Testing whether energies add for a linear rotor in an axial field

(a) A linear rotor has H = L² + V with V = 2 cos²θ − 16 cos⁴θ, in units of its rotational constant. E₀ is its lowest energy. The ground state has no node, so work among functions of θ alone. Here ∇²ψ = ψ″ + ψ′ cot θ, with weight sin θ. With c = cos θ ∈ [−1, 1], V = 2c² − 16c⁴. Let e₁ and e₂ be the corresponding energies with V replaced by V₁ = 2c² and by V₂ = −16c⁴. Prove or refute the claim E₀ ≥ e₁ + e₂.
(b) As in (a), with V = 10 cos²θ − 16 cos⁴θ (which becomes 10c² − 16c⁴) and V₁ = 10c².

Bounds are rounded outwards (lower ones down, upper ones up). Percentages and bounds on e₁ + e₂ come from the rounded numbers as printed.

(a) Adding the two Hamiltonians counts the kinetic energy twice, so the claim is not automatic. For real W(θ), integrating ‖ψ′ + Wψ‖² by parts gives H = A†A + U, with A = d/dθ + W and U = V + div W − W², where div W = W′ + W cot θ. As A†A ≥ 0, H ≥ inf U, and a number lies under U if the difference can be written with no negative term.

For V₁. Take ψ = 1 − c²/4, so that ψ′ = (c/2) sin θ. Averaging over the normalized measure, ⟨cⁿ⁺²⟩/⟨cⁿ⟩ = (n + 1)/(n + 3) and odd moments vanish, so ⟨c²⟩ = 1/3, ⟨c⁴⟩ = 1/5 and ⟨c⁶⟩ = 1/7. Then
  norm = ⟨c⁴/16 − c²/2 + 1⟩ = 1/80 − 1/6 + 1 = 203/240
  kinetic = ⟨−c⁴/4 + c²/4⟩ = −1/20 + 1/12 = 1/30
  potential = ⟨c⁶/8 − c⁴ + 2c²⟩ = 1/56 − 1/5 + 2/3 = 407/840
and e₁ ≤ (1/30 + 407/840)/(203/240) = 30/49 < 0.62.

For V₂. Take ψ = 1 + 9c⁴, so that ψ′ = −36c³ sin θ. Averaging over the normalized measure, ⟨cⁿ⁺²⟩/⟨cⁿ⟩ = (n + 1)/(n + 3) and odd moments vanish, so ⟨c⁴⟩ = 1/5, ⟨c⁶⟩ = 1/7, ⟨c⁸⟩ = 1/9 and ⟨c¹²⟩ = 1/13. Then
  norm = ⟨81c⁸ + 18c⁴ + 1⟩ = 9 + 18/5 + 1 = 68/5
  kinetic = ⟨−1296c⁸ + 1296c⁶⟩ = −144 + 1296/7 = 288/7
  potential = ⟨−1296c¹² − 288c⁸ − 16c⁴⟩ = −1296/13 − 32 − 16/5 = −8768/65
and e₂ ≤ (288/7 − 8768/65)/(68/5) = −10664/1547 < −6.89.

For V. With W = ac sin θ, U = (a² − 16)c⁴ + (−a² + 3a + 2)c² − a, and inf U is largest near a = 4.25. For W = (13c/3) sin θ,
  div W = 13c² − 13/3 and W² = 169c²/9 − 169c⁴/9
  U = 25c⁴/9 − 34c²/9 − 13/3
  U + 45/8 = 25c⁴/9 − 34c²/9 + 31/24 = (25/9)(c² − 17/25)² + 13/1800 ≥ 0
so E₀ ≥ −45/8 > −5.63.

So e₁ + e₂ ≤ −6.27 < −5.63 ≤ E₀, and the claim is true here. Numerically (uncertified) e₁ ≈ 0.611, e₂ ≈ −6.944 and E₀ ≈ −5.444, so the sum is off by 10% of the zero-point energy (8.56).

(b) For V₁. Take ψ = 1 − 3c²/4, so that ψ′ = (3c/2) sin θ. Averaging over the normalized measure, ⟨cⁿ⁺²⟩/⟨cⁿ⟩ = (n + 1)/(n + 3) and odd moments vanish, so ⟨c²⟩ = 1/3, ⟨c⁴⟩ = 1/5 and ⟨c⁶⟩ = 1/7. Then
  norm = ⟨9c⁴/16 − 3c²/2 + 1⟩ = 9/80 − 1/2 + 1 = 49/80
  kinetic = ⟨−9c⁴/4 + 9c²/4⟩ = −9/20 + 3/4 = 3/10
  potential = ⟨45c⁶/8 − 15c⁴ + 10c²⟩ = 45/56 − 3 + 10/3 = 191/168
and e₁ ≤ (3/10 + 191/168)/(49/80) = 2414/1029 < 2.35.

For V₂. Take ψ = 1 + 15c², so that ψ′ = −30c sin θ. Averaging over the normalized measure, ⟨cⁿ⁺²⟩/⟨cⁿ⟩ = (n + 1)/(n + 3) and odd moments vanish, so ⟨c²⟩ = 1/3, ⟨c⁴⟩ = 1/5, ⟨c⁶⟩ = 1/7 and ⟨c⁸⟩ = 1/9. Then
  norm = ⟨225c⁴ + 30c² + 1⟩ = 45 + 10 + 1 = 56
  kinetic = ⟨−900c⁴ + 900c²⟩ = −180 + 300 = 120
  potential = ⟨−3600c⁸ − 480c⁶ − 16c⁴⟩ = −400 − 480/7 − 16/5 = −16512/35
and e₂ ≤ (120 − 16512/35)/56 = −1539/245 < −6.28.

For V. With W = ac³ sin θ, U = a²c⁸ − a²c⁶ + (5a − 16)c⁴ + (10 − 3a)c², and inf U is largest near a = 3.04. For W = 3c³ sin θ,
  div W = 15c⁴ − 9c² and W² = 9c⁶ − 9c⁸
  U = 9c⁸ − 9c⁶ − c⁴ + c²
  U + 7/8 = 9c⁸ − 9c⁶ − c⁴ + c² + 7/8 = 9(c⁴ − c²/2 − 1/4)² + (5/4)(c² − 1/2)² ≥ 0
so E₀ ≥ −7/8 > −0.88.

So e₁ + e₂ ≤ −3.93 < −0.88 ≤ E₀, and the claim is true here. Numerically (uncertified) e₁ ≈ 2.305, e₂ ≈ −6.944 and E₀ ≈ −0.274, so the sum is off by 76% of the zero-point energy (5.73).